Boundary terms in a cluster bound for the Hubbard model with exchange on a chain with four-rings, hexagons and four sites per cell at n = 1

Spin-½ electrons move on an infinite one-dimensional lattice with sites A, B, C and D in each cell. Each cell's bonds, with the far end's cell offset in brackets, are of three types:
  α: A–B, C–D
  β: A–C, B–D
  γ: B–D(1), C–A(1)
Each site has three bonds.

  H = Σ_bonds [−t T_ij + J S_i·S_j] + Σ_sites (U/2) q_i²,

with T_ij = Σ_σ (c†_iσ c_jσ + h.c.), q_i = n_i − 1 and S_i the spin at i. Here t = 1, J = 0.4 and U = 8. There is n = 1 electron per site, and e is the ground-state energy per site.

Take the cluster A0 B0 C0 D0 A1, with sites numbered 1 to 5 in that order. Sites are named by position, so B1 is site B of cell 1. Which equalities between the means of equivalent operators raise its lower bound on e most, starting from equal weights?

Bounds are rounded outwards (lower ones down, upper ones up). Gaps and percentages come from the printed numbers.

Averaging a ground state over the lattice's symmetries keeps its energy and gives equivalent terms equal means. All sites are equivalent. So if a cluster operator h has the same total coefficient, for each type of term, as one cell of H, then 4e = ⟨h⟩, which is at least the lowest level λ of h over all sectors of particle number and Sᶻ. Particle–hole symmetry makes a chemical potential unnecessary. A cluster's means refer to the lowest state of h, or to a mixture if there are several. The cluster has the bonds α 12 34, β 13 24, γ 35. Equal weights give
  h = −(T_12 + T_13 + T_24 + T_34) − 2 T_35 + 3.2(q_1² + q_2² + q_3² + q_4² + q_5²) + 0.4(S_1·S_2 + S_1·S_3 + S_2·S_4 + S_3·S_4) + 0.8 S_3·S_5,
and e ≥ −0.9968. The largest sector has 100 states. Some of the means that should agree are (uncertified)
  q_1² 0.070, q_2² 0.097, q_3² 0.192, q_4² 0.070, q_5² 0.167;
  T_12 0.727, T_34 0.352;
  S_1·S_2 −0.435, S_3·S_4 −0.118;
  T_13 0.352, T_24 0.727;
  S_1·S_3 −0.118, S_2·S_4 −0.435.

Upper bounds come from trial states. Uncorrelated sites, filled at random so as to minimize just the on-site terms, have energy 0. A Hartree–Fock state (local spins up to 0.46, hardly any net spin) gives e ≤ −0.4981. Matrix-product states of bond dimension 16, 40 and 100 give e ≤ −0.6166, −0.6277 and −0.6298. A gap is the distance from a lower bound to −0.6298, relative to the energy 0.6298 gained over the uncorrelated sites.

If operators F and G are equivalent in the lattice, a multiple of F − G may be added to h, and the best one forces ⟨F⟩ = ⟨G⟩. We write X_ij = Σ_σ (c†_iσ c_jσ + h.c.)(n_i,−σ − ½) and Y_ij = Σ_σ (c†_iσ c_jσ + h.c.)(n_i,−σ − n_j,−σ)². For the five types of operator whose means disagree most, among simple ones on up to three orbitals, imposing just the most violated relation gives
  Y_12 − Y_34, with mean 0.412: e ≥ −0.9795;
  Y_24 − Y_13, with mean 0.412: e ≥ −0.9795;
  T_12 − T_34, with mean 0.375: e ≥ −0.9842;
  T_24 − T_13, with mean 0.375: e ≥ −0.9842;
  S_3·S_4 − S_1·S_2, with mean 0.317: e ≥ −0.9679.
Each step below makes such trials and keeps the best, reoptimizing all coefficients. An arrow is a translation, and ~ another symmetry.
step | F | G | their sites | ⟨F⟩, ⟨G⟩ before | both after | lower bound | its rise as a share of the starting gap
1 | S_3·S_4 | S_1·S_2 | C0 D0 ~ A0 B0 | −0.118, −0.435 | −0.175 | −0.9679 | 7.9%
2 | S_1·S_3 | S_2·S_4 | A0 C0 ~ B0 D0 | −0.128, −0.588 | −0.273 | −0.8914 | 21%
3 | q_3² | q_1² | C0 ~ A0 | 0.172, 0.074 | 0.130 | −0.8638 | 7.5%
4 | Y_12 | Y_34 | A0 B0 ~ C0 D0 | 0.862, 0.380 | 0.524 | −0.8208 | 12%
5 | q_1² | q_5² | A0 → A1 | 0.134, 0.086 | 0.124 | −0.8021 | 5.1%
6 | S_1·S_4 | S_2·S_3 | A0 D0 ~ B0 C0 | 0.199, 0.137 | 0.162 | −0.7944 | 2.1%
7 | q_3² T_24 | q_2² T_13 | C0 B0 D0 ~ B0 A0 C0 | 0.081, 0.031 | 0.055 | −0.7866 | 2.1%
8 | q_3² T_12 | q_2² T_34 | C0 A0 B0 ~ B0 C0 D0 | 0.071, 0.022 | 0.046 | −0.7791 | 2.0%
9 | X_41 | X_23 | D0 A0 ~ B0 C0 | 0.067, 0.020 | 0.031 | −0.7725 | 1.8%

At step 2 the largest mismatch, 0.573 between Y_24 and Y_13, would have gained 0.0317, against 0.0765 for the one kept. Steps 4, 6, 7, 8 and 9 bring in operators that h did not contain. Rounded to three decimals, the final certificate adds to h
  0.544(S_3·S_4 − S_1·S_2) + 1.02(S_1·S_3 − S_2·S_4) + 5.848(q_3² − q_1²) + 0.502(Y_12 − Y_34) + 2.804(q_1² − q_5²) + 0.298(S_1·S_4 − S_2·S_3) + 1.768(q_3² T_24 − q_2² T_13) + 1.397(q_3² T_12 − q_2² T_34) + 0.981(X_41 − X_23).
With 0, 1, 2, … electrons the lowest levels are about 16.00, 4.97, −1.26, −2.14, −3.090, −3.090, −3.090, −2.14, −1.26, 4.97, 16.00. The proved minimum gives e ≥ −3.0905/4 ≥ −0.7727. A separate certificate, not shown, has less rounded coefficients, and its own minimum over all particle numbers gives −0.7725.

Optimizing the weights of H's terms imposes 8 relations and gives −0.7691. Whole families, with P_ij = c†_i↑ c†_i↓ c_j↓ c_j↑ + h.c., S_ij = ½ c†_i σ c_j + h.c. (σ being the Pauli matrices) and R_kij = c†_k↑ c†_k↓ (c_i↓ c_j↑ + c_j↓ c_i↑) + h.c., add to that:
family | more relations | lower bound | share of that gap closed
+ q_k² S_i·S_j | 9 | −0.7399 | 21%
+ X_ij | 3 | −0.7456 | 17%
+ S_k·S_ij | 3 | −0.7528 | 12%
+ R_kij | 3 | −0.7541 | 11%
+ q_i² q_j² | 3 | −0.7577 | 8.2%
+ q_k T_ij | 3 | −0.7590 | 7.3%
+ P_ij | 3 | −0.7595 | 6.9%
+ Y_ij | 2 | −0.7599 | 6.6%
+ S_i·S_j | 1 | −0.7608 | 6.0%
+ q_i q_j | 3 | −0.7613 | 5.6%
+ q_k² T_ij | 6 | −0.7642 | 3.5%
+ the families on up to two orbitals together | 15 | −0.7389 | 22%
+ the families on up to three orbitals together | 39 | −0.7249 | 32%
The first eight families' largest mismatches at the optimized weights are q_4² S_1·S_3 −0.005 against q_3² S_2·S_4 −0.030; X_14 0.091 against X_32 0.026; S_2·S_14 0.028 against S_3·S_14 −0.162; R_423 0.085 against R_314 0.063; q_1² q_2² 0.046 against q_3² q_4² 0.035; q_3 T_14 −0.063 against q_4 T_23 −0.085; P_23 −0.001 against P_14 −0.019; Y_12 0.579 against Y_34 0.512.
The last row took 1 s from a warm start, and the nine chosen relations reach 82% of its gain over their starting point.

The gap 0.0951 of the best bound splits among the terms of H by the difference of their uncertified means:
term | coefficient per site | mean in the bound | in the best trial state | part of the gap
q_i² | 4 | 0.1060 | 0.0848 | −0.0848
T_ij on α bonds | −0.5 | 0.5639 | 0.5021 | 0.0309
S_i·S_j on α bonds | 0.2 | −0.3005 | −0.3185 | −0.0036
T_ij on β bonds | −0.5 | 0.5638 | 0.5021 | 0.0309
S_i·S_j on β bonds | 0.2 | −0.3006 | −0.3185 | −0.0036
T_ij on γ bonds | −0.5 | 0.7611 | 0.5442 | 0.1085
S_i·S_j on γ bonds | 0.2 | −0.4204 | −0.3369 | 0.0167
These approximate parts add up to 0.0950.

Result: −0.7249 ≤ e ≤ −0.6298, a gap of 15%. The lower bound comes from adding the families on up to three orbitals together, by a separate certificate that is not shown. The best mean-field energy found, −0.4981, is too high by 0.1317 to 0.2268.